Bounds along a uniform stretch of HeH₄⁴⁺ (centred square)

Two electrons move in the continuum around fixed nuclei: H(1), H(2), H(3) and H(4) go round a square, at a distance R from He at its centre. In atomic units Ĥ = h₁ + h₂ + 1/r₁₂ + 11.8284…/R, with h = −∇²/2 − 2/r_He − 1/r_H(1) − 1/r_H(2) − 1/r_H(3) − 1/r_H(4), and the last term of Ĥ is the Coulomb energy among the centres. A third electron is also added, with its own h and repulsions. The point group is D4h, with He at (0, 0, 0)R and H(1) at (1.00, 0, 0)R and the others placed by symmetry. Enclose the lowest singlet, triplet, doublet and quartet at R = 1, 2 and 3, and the two-electron levels between those sizes.

Bounds are rounded outwards (lower ones down, upper ones up). Gaps come from the printed numbers.

Certified lower bounds on the lowest few levels of h are:

R | 1a₁g | 1eu | 2a₁g | 1b₁g | 1a₂u
1 | −5.900 | −3.573 | −2.728 | −2.316 | −2.924
2 | −4.008 | −2.512 | −2.317 | −2.074 | −2.100
3 | −3.336 | −1.940 | −1.898 | −1.733 | −1.679

The electrons' repulsion is positive, so filling those levels gives a lower bound, called bare. Bazley's bound restores part of the repulsion, by the Cauchy–Schwarz inequality 1/r₁₂ ≥ (Q r₁₂ Q)⁻¹ on a set Q of orbital pairs. Correlated Gaussians give the upper bound. If that lies below Bazley's bound ρ on the next level of the same symmetry (or a later one, if several are treated together), their residual, weighted by the inverse kinetic energy, gives a third lower bound (Temple and Lehmann). The lowest singlet has no node and so is totally symmetric, while for other spins the lower bounds are taken over every symmetry and Gaussians are tried in the likeliest. The leading configurations' weights are uncertified. These first tables omit the Coulomb energy among the centres, and give in brackets the gap to the upper bound as a share of the trial function's mean electron repulsion W.

R | lowest singlet found | W | bare | Bazley | ρ | best enclosure
1 | ¹A₁g (1a₁g)² 97% | 1.184 | −11.800 | −10.572 (5.2%) | −7.841 | [−10.5106268, −10.5106164] (0.00088%)
2 | ¹A₁g (1a₁g)² 93%, 1a₁g 2a₁g 5% | 0.953 | −8.016 | −6.989 (7.8%) | −5.714 | [−6.9145737, −6.9145556] (0.0019%)
3 | ¹A₁g (1a₁g)² 91%, 1a₁g 2a₁g 6% | 0.936 | −6.672 | −5.662 (9.1%) | −4.799 | [−5.5771749, −5.5771634] (0.0012%)

R | lowest triplet found | W | bare | Bazley | ρ | best enclosure
1 | ³Eu 1a₁g 1eu 99% | 0.720 | −9.473 | −8.735 (1.4%) | −7.156 | [−8.725235, −8.725094] (0.020%)
2 | ³Eu 1a₁g 1eu 98% | 0.504 | −6.520 | −6.001 (3.3%) | −5.029 | [−5.9842835, −5.9842568] (0.0053%)
3 | ³Eu 1a₁g 1eu 95%, 1a₁g 2eu 3% | 0.384 | −5.276 | −4.870 (2.9%) | −4.312 | [−4.8590473, −4.8590108] (0.0095%)

R | lowest doublet found | W | bare | Bazley | ρ | best enclosure
1 | ²Eu | 2.569 | −15.373 | −12.633 (3.3%) | −11.439 | [−12.5962, −12.5476] (1.9%)
2 | ²Eu | 1.847 | −10.528 | −8.488 (4.9%) | −7.829 | [−8.4170, −8.3972] (1.1%)
3 | ²Eu | 1.593 | −8.612 | −6.835 (5.8%) | −6.432 | [−6.815, −6.7425] (4.6%)

R | lowest quartet found | W | bare | Bazley | ρ | best enclosure
1 | ⁴A₂g | 1.982 | −13.046 | −10.964 (1.2%) | −9.624 | [−10.94959, −10.94080] (0.44%)
2 | ⁴A₂g | 1.344 | −9.032 | −7.609 (2.3%) | −6.841 | [−7.58199, −7.57854] (0.26%)
3 | ⁴Eu | 0.935 | −7.216 | −6.168 (2.0%) | −6.033 | [−6.168, −6.1492] (2.0%)

The other symmetries are above −7.508 at R = 2 and above −6.132 at 3, so ⁴A₂g and ⁴Eu cross between those sizes.

R | triplet − singlet with Bazley's bounds | with the best
1 | [1.7756164, 1.846906] | [1.7853814, 1.7855328]
2 | [0.9135556, 1.0047432] | [0.9302721, 0.9303169]
3 | [0.7071634, 0.8029892] | [0.7181161, 0.7181641]

Scaling lengths by R turns R²Ĥ into a kinetic energy plus R times a fixed potential, so for the total energy R²E is concave. At each size a, adding the centres' unrounded energy gives totals L ≤ E ≤ U. Chords of a²L bound R²E from below, and the trial function, of kinetic energy T, gives the tangent a²T + a(U − T)R from above. U is raised by 0.0001, which covers the rounding of T for R ≥ a/2.

a | singlet [L, U] | T | a²L | tangent | halfway to the next size
1 | [1.3178, 1.3180] | 4.0885 | 1.3178 | 4.0885 − 2.7705R | E(1.5) ∈ [−0.60, −0.02]
2 | [−1.0004, −1.0002] | 2.9611 | −4.0016 | 11.8444 − 7.9226R | E(2.5) ∈ [−1.50, −1.27]
3 | [−1.6344, −1.6342] | 2.8843 | −14.7096 | 25.9587 − 13.5555R | —

a | triplet [L, U] | T | a²L | tangent | halfway to the next size
1 | [3.1031, 3.1035] | 4.1660 | 3.1031 | 4.1660 − 1.0625R | E(1.5) ∈ [0.62, 1.14]
2 | [−0.0701, −0.0699] | 2.7554 | −0.2804 | 11.0216 − 5.6506R | E(2.5) ∈ [−0.69, −0.49]
3 | [−0.9163, −0.9161] | 2.5165 | −8.2467 | 22.6485 − 10.2978R | —